Carrying a lower bound's operators from one geometry to the next: 8 electrons in 7 orbitals of [HS···CH₃···H]⁻ with C 2.04 Å from S and 1.76 Å from H7

The reacting complex [HS···CH₃···H]⁻, with C 2.04 Å from S and 1.76 Å from H7, in a straight line. Bond lengths in Å: C–H3, C–H4 1.08. We keep 8 electrons in 7 localized RHF/cc-pVDZ orbitals, and freeze the other 20. Filled in the mean field: 1 = σ(C–H3), 2 = σ(C–H4), 3 = σ(C–H7), 4 = σ(C–S). Empty: 5 = σ*(S–C–H7), 6 = σ*(C–H3), 7 = σ*(C–H4).

Let a_p and b_p remove an up and a down electron from orbital p, and E_pq = a_p†a_q + b_p†b_q. Then H = Σ h_pq E_pq + ½ Σ (pq|rs) (E_pq E_rs − δ_qr E_ps) is defined by these rounded integrals, with h_pq = h_qp and (pq|rs) = (qp|rs) = (rs|pq). Any others are set to zero. That can drop small repulsion integrals, apart from their mean field, which we add to h. With that and the rounding, this H is only a model of the active space. Energies are in millihartree.
h11 = −3258, h22 = −3258, h33 = −2158, h44 = −2575, h55 = −2449, h66 = −2327, h77 = −2327, h12 = −144, h13 = −41, h14 = −104, h15 = 9, h16 = −322, h17 = −59, h23 = −41, h24 = −104, h25 = 9, h26 = −59, h27 = −322, h34 = 244, h35 = −276, h45 = 419, h46 = −44, h47 = −44, h67 = −44
(11|11) = 712, (11|22) = 403, (11|33) = 295, (11|44) = 331, (11|55) = 433, (11|66) = 641, (11|77) = 408, (22|22) = 712, (22|33) = 295, (22|44) = 331, (22|55) = 433, (22|66) = 408, (22|77) = 641, (33|33) = 489, (33|44) = 202, (33|55) = 330, (33|66) = 284, (33|77) = 284, (44|44) = 523, (44|55) = 398, (44|66) = 321, (44|77) = 321, (55|55) = 487, (55|66) = 425, (55|77) = 425, (66|66) = 633, (66|77) = 411, (77|77) = 633
(12|12) = 15, (15|15) = 28, (16|16) = 153, (17|17) = 20, (25|25) = 28, (26|26) = 20, (27|27) = 153, (35|35) = 73, (45|45) = 88, (56|56) = 24, (57|57) = 24, (67|67) = 20
(11|12) = 17, (11|26) = 30, (11|27) = 95, (11|34) = −41, (11|35) = 66, (11|45) = −95, (11|46) = 22, (11|57) = 15, (22|12) = 17, (22|16) = 95, (22|17) = 30, (22|34) = −41, (22|35) = 66, (22|45) = −95, (22|47) = 22, (22|56) = 15, (33|13) = 15, (33|15) = 21, (33|16) = 23, (33|23) = 15, (33|25) = 21, (33|27) = 23, (33|35) = −84, (33|45) = −60, (33|56) = 14, (33|57) = 14, (44|13) = −13, (44|14) = 23, (44|15) = −25, (44|16) = 50, (44|23) = −13, (44|24) = 23, (44|25) = −25, (44|27) = 50, (44|35) = 73, (44|45) = 32, (44|56) = −19, (44|57) = −19, (55|12) = 13, (55|16) = 98, (55|27) = 98, (55|34) = −34, (55|35) = 56, (55|45) = −78, (55|67) = −12, (66|26) = 21, (66|27) = 97, (66|34) = −39, (66|35) = 65, (66|45) = −93, (66|46) = 20, (66|57) = 12, (77|16) = 97, (77|17) = 21, (77|34) = −39, (77|35) = 65, (77|45) = −93, (77|47) = 20, (77|56) = 12
(12|17) = 14, (12|26) = 14, (12|67) = 12, (13|15) = 13, (14|15) = −16, (14|56) = −13, (15|25) = 13, (15|56) = 23, (16|27) = 38, (16|34) = −14, (16|35) = 29, (16|45) = −36, (17|26) = 12, (17|67) = 17, (23|25) = 13, (24|25) = −16, (24|57) = −13, (25|57) = 23, (26|67) = 17, (27|34) = −14, (27|35) = 29, (27|45) = −36, (34|35) = −16, (34|45) = 25

E₀ is the lowest energy of this finite-basis H for 8 electrons with total spin 0. ⟨H⟩ is linear in the moments γ_pq = ⟨E_pq⟩ and Γ(pq|rs) = ⟨E_pq E_rs⟩ − δ_qr γ_ps, the spin-free one- and two-electron reduced density matrices (RDMs). As H is real, we can take the state to be real, with γ_pq = γ_qp and Γ(pq|rs) = Γ(rs|pq) = Γ(qp|sr). Minimizing ⟨H⟩ over all values of the moments that meet a chosen set of necessary conditions is a semidefinite program, and gives a lower bound (the variational 2-RDM method, or bootstrap).

Our operators are the excitations E_pq, the triplet excitations M_pq = √6 b_p†a_q, the singlet pairs S_pq = b_q a_p + b_p a_q, the triplet pairs T_pq = √6 a_q a_p, the hole pairs S† and T†, and c_p = √2 a_p and c†. The square roots only clear fractions. Averaging a state over all directions of its spin leaves γ and Γ unchanged, so we always do so, for trial states too. Then γ and Γ determine the averages of our operators' products. Normal ordering gives
⟨E_pq†E_rs⟩ = δ_pr γ_qs + Γ(qp|rs)
⟨S_pq†S_rs⟩ = Γ(pr|qs) + Γ(ps|qr)
⟨T_pq†T_rs⟩ = Γ(pr|qs) − Γ(ps|qr)
For holes, add 2δ_pq w_rs + 2δ_rs w_pq − δ_ps w_rq − δ_rq w_ps to each Γ(pq|rs), where w = δ − γ.

The N-representability conditions that we impose are:
- Sum rules, two for the number of electrons and one for the total spin: Σ γ_pp = 8, Σ_r Γ(pq|rr) = 7γ_pq and Σ_r Γ(pr|rq) = −2γ_pq.
- Box bounds: 0 ≤ γ_pp ≤ 2, 0 ≤ Γ(pp|qq) ≤ 4, and any other γ is within ±1 and Γ within ±2.
- ⟨A†A⟩ ≥ 0 for each single operator A above.
- The square O†O has ⟨O†O⟩ ≥ 0 for every real combination O of the operators in a chosen basis, so that their moment matrix ⟨A†B⟩ is positive semidefinite. It has a block for each type of operator, and the constant 1 counts as type E. Complete blocks give the P (S, T), Q (S†, T†) and G (E, M) conditions.

This H is small enough to diagonalize, so we do that first. To make a trial state, we take the main kets of the exact lowest state, and optimize and round their amplitudes. This trial state, which we don't normalize, gives an upper bound. In its kets, pq creates the singlet pair a_p†b_q† + a_q†b_p†, and pp creates a_p†b_p†.
ψ = 200|11 22 33 44⟩ − 17|11 33 44 77⟩ − 17|22 33 44 66⟩ − 15|11 22 44 55⟩ − 13|11 22 33 55⟩ + 5|11 22 35 44⟩ + 3|11 27 33 45⟩ − 3|11 27 35 44⟩ − 3|11 33 44 55⟩ + 3|16 22 33 45⟩ − 3|16 22 35 44⟩ − 3|16 27 33 44⟩ − 3|22 33 44 55⟩ + 2|11 22 34 55⟩ − 2|11 23 44 55⟩ − 2|11 33 44 66⟩ + 2|12 33 44 55⟩ − 2|17 26 33 44⟩ − 2|22 33 44 77⟩ + 2|33 44 66 77⟩ − |11 24 33 55⟩ + |11 27 44 55⟩ + |11 33 55 77⟩ + |11 44 55 77⟩ − |12 33 44 66⟩ − |12 33 44 77⟩ − |14 22 33 55⟩ + |16 22 44 55⟩ + |22 33 55 66⟩ + |22 44 55 66⟩
Its energy is U ≈ −12713.619, and its correlation energy, counted from its first ket, is 50. The orbitals hold 1.98, 1.98, 1.99, 1.99, 0.03, 0.02 and 0.02 electrons, each rounded separately. By the gap we mean U minus the lower bound, and by a gain or loss a rise or fall of the lower bound. We also solve with complete blocks beforehand, and use that bound and E₀ to judge our progress and decide when to stop.

We start from 98 operators, and add 5 by a quick search that, after each solve, takes the candidate with the highest estimated gain per operator. That gives this basis:
Complete blocks: M, S†, T†
Block E: E16, E27, E53, E54, E72
The bound is then −12769.6.

At each step we look for single operators or small groups that would rule out the current minimizer, and shortlist them, mainly by cheap estimates that use ψ. We try each candidate by solving again, and keep the one that raises the bound most per operator. Those that we show or work through are picked afterwards: the winner, and a sample that favours large gains and violations. Choices are made before rounding, and ties or very near ties are broken arbitrarily. Gains, losses and computed bounds follow from the rounded gaps, so a very small gain or loss shows as zero. Moments, matrix entries, weights and other diagnostics are each rounded from unrounded values, so they can disagree in the last digits, or show as zero when small. Numbers are computed in floating point unless they are called proved. Proved bounds are rounded outwards, and the windows between them come from the printed numbers, as do percentages. By the minimizer we mean the optimal moments, taken near their analytic centre if they aren't unique.

The dual solution is a certificate: it writes ⟨H⟩ as the bound plus nonnegative terms, such as weighted squares. A term's slack is its value in ψ, so the slacks add up to the gap and show where the bound, or ψ, falls short. In a tight certificate, an operator's square can therefore have a large weight only if the operator nearly annihilates ψ. A certificate's split into squares isn't unique, so squares that we quote in different places can come from different splits. If a square averages to −v at the minimizer, forcing it up to zero should raise the bound by about kv²/2, where k is its stiffness. A new operator often gains more than that, since it allows other squares too. One extra solve gives the stiffness of every square: 1/k = gᵀ(∇²Φ)⁻¹g, where g is the gradient of that average with respect to the independent moments, and Φ = −μ Σ log det is the interior-point solver's barrier, summed over the blocks and scalar inequalities, at the central path's point with μ = gap/200.

Step 1. The gap is 56.0. We try 30 candidates, and show 10.
Terms with most slack, taking at most one from each block: the square of E27 + 0.89 E16 − 0.2 E54 + 0.2 E72 + … with weight 149 has 17; the square of S11† + 0.5 S33† + 0.49 S22† + 0.47 S12† + … with weight 66 has 5.
(a) The minimizer has Γ(16|53) = −0.027 (0.01 in ψ; coefficient 58 in ⟨H⟩, counting every term with this moment), Γ(16|35) = −0.23 (−0.06 in ψ; coefficient 58 in ⟨H⟩), Γ(35|35) = −0.28 (−0.15 in ψ; coefficient 73 in ⟨H⟩), γ33 = 1.93, γ55 = 0.094, γ66 = 0.068, Γ(16|61) = 0.001 and Γ(35|53) = −0.046. For O = E35 + 0.8 E16 + 0.2 E53,
⟨O†O⟩ = [γ55 + Γ(35|53)] + 0.64[γ66 + Γ(16|61)] + 0.04[γ33 + Γ(35|53)] + 1.6Γ(16|53) + 0.4Γ(35|35) + 0.32Γ(16|35) = 0.048 + 0.044 + 0.075 − 0.043 − 0.112 − 0.074 = −0.062, against 0.047 in ψ.
Adding E35 would give the enlarged matrix the lowest eigenvalue −0.095, whose eigenvector's square has stiffness 450, which suggests a gain of 2.0. It gains 3.6.
(b) The minimizer has Γ(16|16) = −0.33 (−0.17 in ψ; coefficient 153 in ⟨H⟩) and Γ(16|45) = 0.26 (0.06 in ψ; coefficient −72 in ⟨H⟩). For A = E16, B = E61, C = E53 and D = E54,
⟨A†A⟩ = γ66 + Γ(16|61) = 0.069
⟨A†B⟩ = Γ(16|16) = −0.325, ⟨B†B⟩ = γ11 + Γ(16|61) = 1.93
⟨A†C⟩ = Γ(16|35) = −0.23, ⟨B†C⟩ = Γ(16|53) = −0.03, ⟨C†C⟩ = γ33 + Γ(35|53) = 1.89
⟨A†D⟩ = Γ(16|45) = 0.26, ⟨B†D⟩ = Γ(16|54) = 0.01, ⟨C†D⟩ = γ34 + Γ(35|54) = −0.01, ⟨D†D⟩ = γ44 + Γ(45|54) = 1.90
So O = A + 0.2B + 0.1C − 0.1D has ⟨O†O⟩ = −0.045, against 0.048 in ψ.
Adding E61 would give eigenvalue −0.056 and stiffness 7400, so we expect 12. It gains 11.2.
Gains from other candidates: E34 → 0.6; E35, E45 and E61 → 27.2; E35 and E61 → 15.8; E36 → 0.3; E37 → 0.3; E45 and E61 → 17.2; E47 → 0.2; S11 and S66 → 3.7.
We keep E61, which moves an electron from σ(C–H3) to σ*(C–H3). To see why E16 and E61 go together, note that E16|22 33 44 66⟩ = E61|11 22 33 44⟩. These kets have amplitudes −17 and 200 in ψ, so they cancel in E16 + 0.085 E61. Its square averages to 0.0045 in ψ, against 0.019 for E16 alone. The new certificate has E61 in the square of E16 + 0.34 E27 + 0.15 E61 − 0.13 E54 + …, with weight 251, and its cross terms with E61 supply 74 of the coefficient 153 of Γ(16|16) in ⟨H⟩.

Step 2. The gap is 44.8. We try 30 candidates, and show 9.
Slack in each block or other part of the certificate, leaving out any that rounds to zero: box bounds 0.7, single operators 0.9, E 13.0, M 16.2, S† 9.0, T† 5.0.
(a) The minimizer has Γ(16|45) = 0.18 (0.06 in ψ; coefficient −72 in ⟨H⟩) and Γ(45|54) = −0.08 (−0.01 in ψ; coefficient 88 in ⟨H⟩). For A = E45, B = E16, C = E54 and D = E61,
⟨A†A⟩ = γ55 + Γ(45|54) = 0.020
⟨A†B⟩ = Γ(16|54) = 0.011, ⟨B†B⟩ = γ66 + Γ(16|61) = 0.07
⟨A†C⟩ = Γ(45|45) = −0.19, ⟨B†C⟩ = Γ(16|45) = 0.18, ⟨C†C⟩ = γ44 + Γ(45|54) = 1.90
⟨A†D⟩ = Γ(16|45) = 0.18, ⟨B†D⟩ = Γ(16|16) = −0.27, ⟨C†D⟩ = Γ(16|54) = 0.01, ⟨D†D⟩ = γ11 + Γ(16|61) = 1.94
So O = A − 0.8B + 0.2C − 0.2D has ⟨O†O⟩ = −0.092, against 0.051 in ψ.
Adding E45 would give eigenvalue −0.091 and stiffness 780, so we expect 3.2. It gains 6.0.
(b) The minimizer has Γ(35|35) = −0.276 (−0.15 in ψ; coefficient 73 in ⟨H⟩), Γ(16|53) = −0.031 (0.01 in ψ; coefficient 58 in ⟨H⟩), Γ(35|53) = −0.052 (−0.01 in ψ; coefficient 73 in ⟨H⟩), γ33 = 1.93, γ55 = 0.097, γ66 = 0.07, Γ(16|35) = −0.16 and Γ(16|61) = 0.00. For O = E35 + 0.6 E16 + 0.2 E53,
⟨O†O⟩ = [γ55 + Γ(35|53)] + 0.36[γ66 + Γ(16|61)] + 0.04[γ33 + Γ(35|53)] + 1.2Γ(16|53) + 0.4Γ(35|35) + 0.24Γ(16|35) = 0.045 + 0.025 + 0.075 − 0.037 − 0.110 − 0.038 = −0.040, against 0.042 in ψ.
Adding E35 would give eigenvalue −0.11 and stiffness 480, so we expect 2.9. It gains 4.6.
Gains from other candidates: E26 → 0.4; E31 → 0.1; E32 → 0.1; E55 → 1.4; E66 → 2.2; E77 → 2.2; S22 and S77 → 2.9.
We keep E45, which moves an electron from σ*(S–C–H7) to σ(C–S). Note that E45|11 22 33 55⟩ = E54|11 22 33 44⟩. These kets have amplitudes −13 and 200 in ψ, so they cancel in E45 + 0.065 E54. Its square averages to 0.0038 in ψ, against 0.012 for E45 alone. The new certificate has E45 in the square of E45 − 0.21 E16 − 0.21 E27 + 0.11 E54 − 0.09 E72 + …, with weight 156, and its cross terms with E45 supply −27 of the coefficient −72 of Γ(27|45) in ⟨H⟩.

In tables, O combines the new operators, and perhaps some already in the basis, so that its square has a negative average at the minimizer.

Steps 3 to 6, showing only what we keep:
step | gap | add | O | ⟨O†O⟩ | in ψ | gain
3 | 38.8 | E35 | E16 + E35 + 0.2 E53 + 0.2 E61 | −0.17 | 0.043 | 10.0
4 | 28.84 | E11, E22, E66, E77 | E66 − E77 + 0.6 E11 − 0.6 E22 | −0.17 | 0.013 | 11.55
5 | 17.29 | E55 | E16 + E27 + 0.8 E55 + 0.1 E61 + 0.1 E72 | −0.061 | 0.036 | 4.13
6 | 13.16 | 1 | E77 + 0.8 E22 − 0.2 E55 − 1.6 | −0.0062 | 0.0051 | 0.92

With 9 operators added, the gap is 12.24. We stop here, and accept this gap against the 4.97 that complete blocks would leave. We try removing each operator in turn, and drop 16 that add little. We keep these, with a gap of 13.20:
Block E: 1, E11, E16, E22, E27, E35, E45, E53, E54, E55, E61, E66, E72, E77
Block M: all but M44, M63, M64, M73 and M74
Block S†: all but S14†, S15†, S25†, S36†, S37†, S46†, S47†, S56† and S57†
Block T†: all but T34† and T67†

The sum-of-squares certificate for the conditions that we chose, rounded to rational numbers and verified in exact arithmetic, proves E₀ ≥ −12726.82. These are some of its main squares:
weight | operator | slack
349 | E16 − 0.21 E66 − 0.17 E11 + 0.16 E22 + … | 1.0
345 | E27 − 0.22 E77 − 0.18 E22 + 0.18 E11 + … | 0.9
140 | E77 + 0.98 E22 − 0.29 E45 − 2.15 + … | 0.3
104 | S11† + 0.3 S12† + 0.24 S22† + 0.14 S16† + … | 0.9
The sum E11 + E66 counts the electrons in σ(C–H3) and σ*(C–H3) together, and that number fluctuates much less than its parts: its variance is 0.0020 in ψ, against 0.031 for E66 alone.
The sum E22 + E77 counts the electrons in σ(C–H4) and σ*(C–H4) together, and that number fluctuates much less than its parts: its variance is 0.0022 in ψ, against 0.031 for E77 alone.
The sum E22 + E77 counts the electrons in σ(C–H4) and σ*(C–H4) together, and that number fluctuates much less than its parts: its variance is 0.0022 in ψ, against 0.033 for E22 alone.

With the trial state, we have proved −12726.82 ≤ E₀ ≤ −12713.61, a window of 13.21, or 26% of ψ's correlation energy. Our earlier diagonalization gave E₀ ≈ −12714.89, so the lower bound is off by 11.93 and the upper by 1.28.

The next geometry: three C–H σ bonds and one lone pair of [HS···CH₃···H]⁻ with C 2.50 Å from S and 1.30 Å from H7. The orbitals are now 1 = σ(C–H3), 2 = σ(C–H4), 3 = σ(C–H7), 4 = p(S), 5 = σ*(C–H7), 6 = σ*(C–H3), 7 = σ*(C–H4). We number each geometry's orbitals to match the last as well as we can, by their names, integrals and mean-field density, and carry each operator over by those numbers. H now has these integrals:
h11 = −3168, h22 = −3168, h33 = −2750, h44 = −1749, h55 = −2370, h66 = −2272, h77 = −2272, h12 = −139, h13 = −121, h14 = 46, h15 = −28, h16 = −300, h17 = −59, h23 = −121, h24 = 46, h25 = −28, h26 = −59, h27 = −300, h34 = −110, h35 = −407, h36 = −56, h37 = −56, h45 = −176, h56 = 12, h57 = 12, h67 = −15
(11|11) = 704, (11|22) = 400, (11|33) = 381, (11|44) = 222, (11|55) = 433, (11|66) = 638, (11|77) = 409, (22|22) = 704, (22|33) = 381, (22|44) = 222, (22|55) = 433, (22|66) = 409, (22|77) = 638, (33|33) = 588, (33|44) = 169, (33|55) = 543, (33|66) = 376, (33|77) = 376, (44|44) = 446, (44|55) = 205, (44|66) = 215, (44|77) = 215, (55|55) = 569, (55|66) = 431, (55|77) = 431, (66|66) = 632, (66|77) = 416, (77|77) = 632
(12|12) = 15, (13|13) = 16, (15|15) = 25, (16|16) = 153, (17|17) = 20, (23|23) = 16, (25|25) = 25, (26|26) = 20, (27|27) = 153, (35|35) = 144, (36|36) = 13, (37|37) = 13, (45|45) = 17, (56|56) = 22, (57|57) = 22, (67|67) = 21
(11|12) = 18, (11|26) = 30, (11|27) = 95, (11|34) = 18, (11|35) = 101, (11|36) = 20, (11|45) = 34, (11|57) = −16, (22|12) = 18, (22|16) = 95, (22|17) = 30, (22|34) = 18, (22|35) = 101, (22|37) = 20, (22|45) = 34, (22|56) = −16, (33|13) = 26, (33|15) = 29, (33|16) = 68, (33|23) = 26, (33|25) = 29, (33|27) = 68, (33|35) = −29, (33|36) = 15, (33|37) = 15, (33|45) = 51, (33|56) = 17, (33|57) = 17, (33|67) = −14, (44|15) = −15, (44|25) = −15, (44|35) = 34, (44|45) = −43, (55|13) = 17, (55|15) = 17, (55|16) = 98, (55|23) = 17, (55|25) = 17, (55|27) = 98, (55|35) = 29, (55|45) = 49, (55|67) = −15, (66|12) = 12, (66|26) = 21, (66|27) = 99, (66|34) = 17, (66|35) = 103, (66|36) = 17, (66|45) = 34, (66|57) = −12, (77|12) = 12, (77|16) = 99, (77|17) = 21, (77|34) = 17, (77|35) = 103, (77|37) = 17, (77|45) = 34, (77|56) = −12
(12|17) = 15, (12|26) = 15, (12|67) = 13, (13|15) = 18, (13|36) = 12, (13|56) = 15, (15|36) = 14, (15|56) = 21, (16|27) = 38, (16|35) = 43, (17|26) = 13, (17|67) = 17, (23|25) = 18, (23|37) = 12, (23|57) = 15, (25|37) = 14, (25|57) = 21, (26|67) = 17, (27|35) = 43, (34|35) = 20, (36|56) = 15, (37|57) = 15

As before, we first diagonalize H, solve with complete blocks, and make a trial state:
ψ = 200|11 22 33 44⟩ − 23|11 22 44 55⟩ − 17|11 33 44 77⟩ − 17|22 33 44 66⟩ + 3|11 23 44 57⟩ + 3|13 22 44 56⟩ − 2|11 22 33 55⟩ + 2|11 22 35 44⟩ − 2|11 27 35 44⟩ − 2|11 33 44 55⟩ + 2|11 44 55 77⟩ + 2|12 33 44 67⟩ − 2|16 22 35 44⟩ − 2|22 33 44 55⟩ + 2|22 44 55 66⟩ + 2|33 44 66 77⟩ − |11 22 34 55⟩ − |11 22 44 66⟩ − |11 22 44 77⟩ − |11 23 44 55⟩ − |11 23 44 77⟩ − |11 33 44 66⟩ − |13 22 44 55⟩ − |13 22 44 66⟩ − |16 27 33 44⟩ − |22 33 44 77⟩
Its energy is U ≈ −12274.065, and its correlation energy, counted from its first ket, is 52. The orbitals hold 1.98, 1.98, 1.97, 2.00, 0.03, 0.02 and 0.02 electrons.

With the same 96 operators, the bound is −12289.14 and the gap is 15.07. This is what removing some of them would lose, for the last H and for this one:
operator | loss before | loss now
M14 | 0.48 | 0.17
M33 | 0.52 | 0.99
M72 | 1.40 | 6.98
M75 | 36.6 | 29.5
S22† | 4.09 | 3.19
S24† | 0.05 | 0.08
S66† | 3.60 | 28.1
S67† | 0.73 | 0.00

Step 1. The gap is 15.07. We try 34 candidates, and show 11.
Terms with most slack: the square of S22† + 0.95 S11† + 0.91 S27† + 0.8 S33† + … with weight 31 has 2.3; the square of M27 + M16 − 0.77 M77 − 0.77 M66 + … with weight 33 has 2.3.
(a) The minimizer has Γ(22|33) = 3.879 (3.907 in ψ) and Γ(25|37) = −0.08 (−0.01 in ψ; coefficient 28 in ⟨H⟩). For A = S23† and B = S57†,
⟨A†A⟩ = 2 − γ22 − γ33 + Γ(22|33) + Γ(23|32) = 0.0094
⟨A†B⟩ = Γ(25|37) + Γ(27|35) = −0.172, ⟨B†B⟩ = 2 − γ55 − γ77 + Γ(55|77) + Γ(57|75) = 1.94
So O = A + 0.1B has ⟨O†O⟩ = −0.0056, against 0.0074 in ψ.
Adding S57† would give eigenvalue −0.014 and stiffness 2700, so we expect 0.26. It gains 0.45.
(b) The minimizer has γ13 = 0.007 (0.002 in ψ; coefficient −242 in ⟨H⟩) and γ23 = 0.007 (0.002 in ψ; coefficient −242 in ⟨H⟩). For A = T14†, B = T24† and C = T34†,
⟨A†A⟩ = 6 − 3γ11 − 3γ44 + Γ(11|44) − Γ(14|41) = 0.002
⟨A†B⟩ = −3γ12 + Γ(12|44) − Γ(14|42) = −0.0009, ⟨B†B⟩ = 6 − 3γ22 − 3γ44 + Γ(22|44) − Γ(24|42) = 0.002
⟨A†C⟩ = −3γ13 + Γ(13|44) − Γ(14|43) = −0.0041, ⟨B†C⟩ = −3γ23 + Γ(23|44) − Γ(24|43) = −0.0042, ⟨C†C⟩ = 6 − 3γ33 − 3γ44 + Γ(33|44) − Γ(34|43) = 0.006
So O = A + 0.9B + 0.9C has ⟨O†O⟩ = −0.0073, against 0 in ψ.
Adding T34† would give eigenvalue −0.0078 and stiffness 360, so we expect 0.01. It gains 0.09.
Gains from other candidates: E13, E31 and E56 → 1.72; E23, E32 and E57 → 1.71; E31 and E56 → 1.18; E32 and E57 → 1.19; E73 → 0.10; E75 → 0.17; M63 → 0.56; M73 → 0.55; S37† → 0.07.
We keep E32 and E57. Since E32 puts an electron into the nearly full σ(C–H7), it nearly annihilates ψ, and its square averages to only 0.031 there. The new certificate has E32 in the square of E57 + 0.93 E32 + 0.29 E22 − 0.46 + …, with weight 42.

Step 2. The gap is 13.88. We try 31 candidates, and show 12.
Slack by part: E 2.3, M 7.2, S† 2.7, T† 1.7.
(a) The minimizer has Γ(13|56) = −0.043 (−0.017 in ψ; coefficient 30 in ⟨H⟩), γ11 = 1.974, γ33 = 1.96, γ66 = 0.026, Γ(13|13) = 0.019, Γ(13|31) = −1.939, Γ(13|65) = 0.000 and Γ(56|65) = −0.007. For O = E56 + 0.9 E31 − 0.4 E13,
⟨O†O⟩ = [γ66 + Γ(56|65)] + 0.81[γ11 + Γ(13|31)] + 0.16[γ33 + Γ(13|31)] + 1.8Γ(13|56) − 0.8Γ(13|65) − 0.72Γ(13|13) = 0.019 + 0.028 + 0.003 − 0.077 + 0.000 − 0.014 = −0.041, against 0.015 in ψ.
Adding E13, E31 and E56 would give eigenvalue −0.026 and stiffness 2100, so we expect 0.71. They gain 1.68, and separately they gain 0.06, 0.09 and 0.31.
(b) The minimizer has Γ(11|33) = 3.881 (3.907 in ψ) and Γ(15|36) = −0.08 (−0.01 in ψ; coefficient 28 in ⟨H⟩). For A = S13†, B = S33† and C = S56†,
⟨A†A⟩ = 2 − γ11 − γ33 + Γ(11|33) + Γ(13|31) = 0.009
⟨A†B⟩ = −2γ13 + 2Γ(13|33) = −0.009, ⟨B†B⟩ = 4 − 4γ33 + 2Γ(33|33) = 0.08
⟨A†C⟩ = Γ(15|36) + Γ(16|35) = −0.168, ⟨B†C⟩ = 2Γ(35|36) = −0.08, ⟨C†C⟩ = 2 − γ55 − γ66 + Γ(55|66) + Γ(56|65) = 1.95
So O = A + 0.2B + 0.1C has ⟨O†O⟩ = −0.0087, against 0.0086 in ψ.
Adding S56† would give eigenvalue −0.015 and stiffness 2200, so we expect 0.25. It gains 0.43.
(c) For O = E56 + 0.8 E31,
⟨O†O⟩ = [γ66 + Γ(56|65)] + 0.64[γ11 + Γ(13|31)] + 1.6Γ(13|56) = 0.019 + 0.022 − 0.069 = −0.028, against 0.012 in ψ.
Adding E31 and E56 would give eigenvalue −0.023 and stiffness 1800, so we expect 0.48. They gain 1.19, and separately they gain 0.09 and 0.31.
Gains from other candidates: E23 → 0.52; E26 → 0.21; E56 → 0.31; E65 → 0.14; E76 → 0.07; M63 → 0.55; M73 → 0.42; S33, S55 and S77 → 0.42; S37† → 0.04.
We keep E31 and E56. Since E31 puts an electron into the nearly full σ(C–H7), it nearly annihilates ψ, and its square averages to only 0.031 there. The new certificate has E31 in the square of E56 + 0.92 E31 + 0.32 E11 − 0.6 + …, with weight 40, and its cross terms with E31 supply −45 of the coefficient −242 of γ13 in ⟨H⟩.

Step 3. The gap is 12.69. We try 30 candidates, and show 9.
(a) The minimizer has Γ(12|76) = −0.030 (−0.010 in ψ; coefficient 26 in ⟨H⟩), Γ(67|76) = −0.014 (0.000 in ψ; coefficient 21 in ⟨H⟩), γ22 = 1.974, γ77 = 0.026 and Γ(12|21) = −1.958. For O = E67 + 0.9 E12,
⟨O†O⟩ = [γ77 + Γ(67|76)] + 0.81[γ22 + Γ(12|21)] + 1.8Γ(12|76) = 0.012 + 0.013 − 0.054 = −0.029, against 0.014 in ψ.
Adding E12 and E67 would give eigenvalue −0.018 and stiffness 3900, so we expect 0.63. They gain 1.19, and separately they gain 0.13 and 0.09.
(b) The minimizer has Γ(22|33) = 3.876 (3.907 in ψ). For A = S23†, B = S33† and C = S57†,
⟨A†A⟩ = 2 − γ22 − γ33 + Γ(22|33) + Γ(23|32) = 0.0055
⟨A†B⟩ = −2γ23 + 2Γ(23|33) = −0.008, ⟨B†B⟩ = 4 − 4γ33 + 2Γ(33|33) = 0.07
⟨A†C⟩ = Γ(25|37) + Γ(27|35) = −0.124, ⟨B†C⟩ = 2Γ(35|37) = −0.03, ⟨C†C⟩ = 2 − γ55 − γ77 + Γ(55|77) + Γ(57|75) = 1.95
So O = A + 0.1B + 0.07C has ⟨O†O⟩ = −0.0036, against 0.0022 in ψ.
Adding S57† would give eigenvalue −0.0067 and stiffness 5400, so we expect 0.12. It gains 0.22.
(c) The minimizer has Γ(23|57) = −0.032 (−0.017 in ψ; coefficient 30 in ⟨H⟩) and Γ(23|23) = 0.017 (0.003 in ψ; coefficient 16 in ⟨H⟩). For A = E32, B = E57 and C = E23,
⟨A†A⟩ = γ22 + Γ(23|32) = 0.0376
⟨A†B⟩ = Γ(23|57) = −0.0318, ⟨B†B⟩ = γ77 + Γ(57|75) = 0.0283
⟨A†C⟩ = Γ(23|23) = 0.0172, ⟨B†C⟩ = Γ(23|75) = −0.0018, ⟨C†C⟩ = γ33 + Γ(23|32) = 0.023
So O = A + B − 0.6C has ⟨O†O⟩ = −0.0079, against 0.021 in ψ.
Adding E23 would give eigenvalue −0.0045 and stiffness 17000, so we expect 0.17. It gains 0.48.
Gains from other candidates: E13 → 0.49; E15 → 0.17; E25 → 0.18; M63 → 0.43; M73 → 0.43; S33, S55 and S77 → 0.42.
We keep E12 and E67. The new certificate has E12 in the square of E12 + 0.91 E67 − 0.52 E16 − 1.01 + …, with weight 49.

Step 4. The gap is 11.50. We try 31 candidates, and show 12.
(a) The minimizer has Γ(13|56) = −0.030 (−0.017 in ψ; coefficient 30 in ⟨H⟩). For A = E56, B = E31, C = E34 and D = E66,
⟨A†A⟩ = γ66 + Γ(56|65) = 0.02527
⟨A†B⟩ = Γ(13|56) = −0.03017, ⟨B†B⟩ = γ11 + Γ(13|31) = 0.03743
⟨A†C⟩ = Γ(34|65) = −0.00468, ⟨B†C⟩ = γ14 + Γ(13|34) = −0.00050, ⟨C†C⟩ = γ44 + Γ(34|43) = 0.039
⟨A†D⟩ = Γ(56|66) = −0.00121, ⟨B†D⟩ = Γ(13|66) = 0.0076, ⟨C†D⟩ = Γ(34|66) = 0.0010, ⟨D†D⟩ = γ66 + Γ(66|66) = 0.045
So O = A + 0.8B + 0.13C − 0.1D has ⟨O†O⟩ = −0.00026, against 0.012 in ψ.
Adding E34 would give eigenvalue −0.0014 and stiffness 11000, so we expect 0.01. It gains 0.06.
(b) The minimizer has Γ(13|56) = −0.030 (−0.017 in ψ; coefficient 30 in ⟨H⟩) and Γ(13|13) = 0.016 (0.003 in ψ; coefficient 16 in ⟨H⟩). For A = E31, B = E56 and C = E13,
⟨A†A⟩ = γ11 + Γ(13|31) = 0.0374
⟨A†B⟩ = Γ(13|56) = −0.0302, ⟨B†B⟩ = γ66 + Γ(56|65) = 0.0253
⟨A†C⟩ = Γ(13|13) = 0.0163, ⟨B†C⟩ = Γ(13|65) = −0.0016, ⟨C†C⟩ = γ33 + Γ(13|31) = 0.023
So O = A + B − 0.5C has ⟨O†O⟩ = −0.0067, against 0.019 in ψ.
Adding E13 would give eigenvalue −0.0060 and stiffness 6000, so we expect 0.11. It gains 0.48.
Gains from other candidates: E15 → 0.19; E21 → 0.44; E23 → 0.41; E37 → 0.16; M63 → 0.36; M73 → 0.37; S33, S55 and S77 → 0.38; S36† → 0.06; S37† → 0.08; S57† → 0.27.
We keep E13, which moves an electron from σ(C–H7) to σ(C–H3). The new certificate has E13 in the square of E11 + 0.96 E66 − 0.6 E13 − 1.35 + …, with weight 45.

With 7 operators added, the gap is 11.02. We stop here, and accept this gap against the 4.47 that complete blocks would leave. We try removing each operator in turn, and drop 15 that add little. We keep these, with a gap of 11.82:
Block E: 1, E11, E12, E13, E16, E22, E27, E31, E32, E35, E53, E55, E56, E57, E61, E66, E67, E72, E77
Block M: all but M44, M63, M64, M73 and M74
Block S†: S11†, S16†, S22†, S27†, S33†, S35†, S44†, S55†, S66†, S77†
Block T†: all but T23†, T34†, T45†, T56†, T57† and T67†

The sum-of-squares certificate for the conditions that we chose, rounded to rational numbers and verified in exact arithmetic, proves E₀ ≥ −12285.89. These are some of its main squares:
weight | operator | slack
306 | E16 + 0.17 E27 − 0.17 E66 + 0.17 E35 + … | 0.6
254 | E27 − 0.33 E77 − 0.31 E22 + 0.38 + … | 0.4
179 | E66 + 0.97 E11 + 0.41 E35 − 2.48 + … | 0.3
138 | E35 + 0.42 E77 + 0.39 E22 − 0.78 + … | 0.3

With the trial state, we have proved −12285.89 ≤ E₀ ≤ −12274.06, a window of 11.83, or 23% of ψ's correlation energy. Our earlier diagonalization gave E₀ ≈ −12274.86, so the lower bound is off by 11.03 and the upper by 0.80.

Here is a summary, with the gap that each H has if we give it the final basis, or complete blocks:
C–S minus C–H7 in Å | gap at first | added | dropped | kept | gap then | with the final basis | with complete blocks
0.28 | 56.0 | 9 | 16 | 96 | 13.20 | 87.3 | 4.97
1.2 | 15.07 | 7 | 15 | 88 | 11.82 | 11.82 | 4.47